Ising ring of five spins with a staggered mode

With Pauli matrices X, Y, Z, and no cut-off on the quanta, whose energy is the unit,
H = h + a†a + gV(a + a†), g = 0.5,
h = 0.5(Z₁ + Z₂ + Z₃ + Z₄ + Z₅) + 0.5(Z₁Z₂ + Z₁Z₅ + Z₂Z₃ + Z₃Z₄ + Z₄Z₅),
V = X₁ − X₂ + X₃ + X₄ − X₅.
Enclose the lowest energy E.

Bounds, which may include a small safety margin, are rounded outwards (lower ones down, upper ones up). Gaps come from the printed numbers.

h has the lowest level −2.000. With |A|² = A†A, dropping |a + gV|² leaves h − 0.25V² ≥ −6.715, where
V² = 5 − 2(X₁X₂ − X₁X₃ − X₁X₄ + X₁X₅ + X₂X₃ + X₂X₄ − X₂X₅ − X₃X₄ + X₃X₅ + X₄X₅).
The bound ignores the commutators
C = [h, V] = i(Y₁ − Y₂ + Y₃ + Y₄ − Y₅) + i(Y₁Z₂ − Z₁Y₂ + Y₁Z₅ − Z₁Y₅ − Y₂Z₃ + Z₂Y₃ + Y₃Z₄ + Z₃Y₄ + Y₄Z₅ − Z₄Y₅),
D = [V, C] = −2(Z₁ + Z₂ + Z₃ + Z₄ + Z₅) − 4(Y₁Y₂ + Z₁Z₂ + Y₁Y₅ + Z₁Z₅ + Y₂Y₃ + Z₂Z₃ − Y₃Y₄ + Z₃Z₄ + Y₄Y₅ + Z₄Z₅),
C†C = 15 + 4(Z₁ + Z₂ + Z₃ + Z₄ + Z₅) − 2(X₁X₂ + Y₁Y₂ − Z₁Z₃ − Z₁Z₄ + X₁X₅ + Y₁Y₅ + X₂X₃ + Y₂Y₃ − Z₂Z₄ − Z₂Z₅ − X₃X₄ − Y₃Y₄ − Z₃Z₅ + X₄X₅ + Y₄Y₅) + 4(Y₁Y₃ + Y₁Y₄ − Y₂Y₄ + Y₂Y₅ − Y₃Y₅) − 2(Y₁Y₂Z₃ + Z₁Y₂Y₃ − Y₁Z₂Y₄ + Z₁Y₂Y₄ + Y₁Y₂Z₅ + Y₁Z₂Y₅ − Y₁Y₃Z₄ − Y₁Z₃Y₄ − Y₁Y₃Z₅ + Z₁Y₃Y₅ + Y₁Z₄Y₅ + Z₁Y₄Y₅ + Y₂Y₃Z₄ − Z₂Y₃Y₄ − Y₂Z₃Y₅ + Z₂Y₃Y₅ + Y₂Y₄Z₅ − Y₂Z₄Y₅ − Y₃Y₄Z₅ + Z₃Y₄Y₅) + 4(Y₁Z₂Y₃ + Z₁Y₂Y₅ + Y₁Y₄Z₅ − Y₂Z₃Y₄ − Y₃Z₄Y₅) + 2(Y₁Z₂Y₃Z₄ + Y₁Z₂Z₃Y₄ − Z₁Y₂Y₃Z₄ − Z₁Y₂Z₃Y₄ − Y₁Y₂Z₃Z₅ + Y₁Z₂Y₃Z₅ + Z₁Y₂Z₃Y₅ − Z₁Z₂Y₃Y₅ + Y₁Z₂Y₄Z₅ − Y₁Z₂Z₄Y₅ − Z₁Y₂Y₄Z₅ + Z₁Y₂Z₄Y₅ + Y₁Y₃Z₄Z₅ + Y₁Z₃Y₄Z₅ − Z₁Y₃Z₄Y₅ − Z₁Z₃Y₄Y₅ − Y₂Z₃Y₄Z₅ + Y₂Z₃Z₄Y₅ + Z₂Y₃Y₄Z₅ − Z₂Y₃Z₄Y₅).

Eigenstates have ⟨[H, Va]⟩ = ⟨(C − V)a − gV²⟩ = 0. Adding cg times this and its adjoint turns the square into |a + g(1 − c)V − gcC|², and leaves h − g²[(1 + c²)V² − c(1 − c)D + c²C†C]. Its lowest level, a lower bound on E for any c, is at least −6.657 at c = 0.03, −6.634 at 0.05, −6.631 at 0.1, −6.759 at 0.15 and −6.970 at 0.2 (near the best of eleven values tried, 20 ms in all). For c = 0.1 the operator is
h − 0.2525V² + 0.0225D − 0.0025C†C.

The adiabatic bound works with the coordinate q = (a + a†)/2 instead. The zero-point energy of an oscillator of frequency κ gives a†a ≥ (1 − κ²)q² − (1 − κ)/2, and what is left can be minimized at each q. The lowest level of h + qV is concave in q, so it lies above its chords, and its slope is at most 5 in size. At q = 0, ±0.4, …, ±3.2 it is at least −2.001, −2.965, −4.66, −6.509, −8.417, −10.353, −12.307, −14.271, −16.243. With κ = 0.05 the worst piece is −0.523 − 4.91q + 0.9975q² − 0.475, at q ≈ 2.461, so E ≥ −7.041. A finer and wider grid gives −7.039 at κ = 0.05, and a coherent state at q = 2.5 gives E ≤ −6.546.

Ritz gives −3.013 with 1 quantum, −3.936 with 2, −5.188 with 4, −6.257 with 8 and −6.5552 with 16. From below, E ≥ x if every 32×32 pivot Fₙ = h + n − x − (n + 1)g²VFₙ₊₁⁻¹V is positive, where a completed square shows Fₙ ≥ n/2 for large n. With that and Ritz at 45 quanta, E is in [−6.5565496, −6.5565495] (0.1 s). Relative to the shift from h's level (≈ 4.56) the gaps are 3.5% (square), 1.6% (commutator) and 11% (adiabatic).

uncertified means | h | V² | D | C†C
lowest level at c = 0 | −0.87 | 23.39 | 9.58 | 13.14
at c = 0.1 | −0.64 | 24.14 | 6.23 | 14.84
Ritz state, with ⟨a†a⟩ ≈ 6.0 | −0.55 | 24.25 | 5.02 | 22.83

As g varies, with the lower bounds on the left:
g | square | commutator (c) | adiabatic (κ) | E | coherent state
0.125 | −2.154 | −2.114 (0.25) | −2.144 (0.75) | [−2.075, −2.074] | −1.999
0.25 | −2.780 | −2.641 (0.2) | −2.807 (0.2) | [−2.487, −2.486] | −2.361
0.375 | −4.256 | −4.119 (0.15) | −4.462 (0.1) | [−4.000, −3.999] | −3.979
0.5 | −6.715 | −6.631 (0.1) | −7.039 (0.05) | [−6.557, −6.556] | −6.546
0.75 | −14.284 | −14.244 (0.03) | −14.712 (0) | [−14.214, −14.213] | −14.211
1 | −25.128 | −25.106 (0.02) | −25.588 (0) | [−25.089, −25.088] | −25.087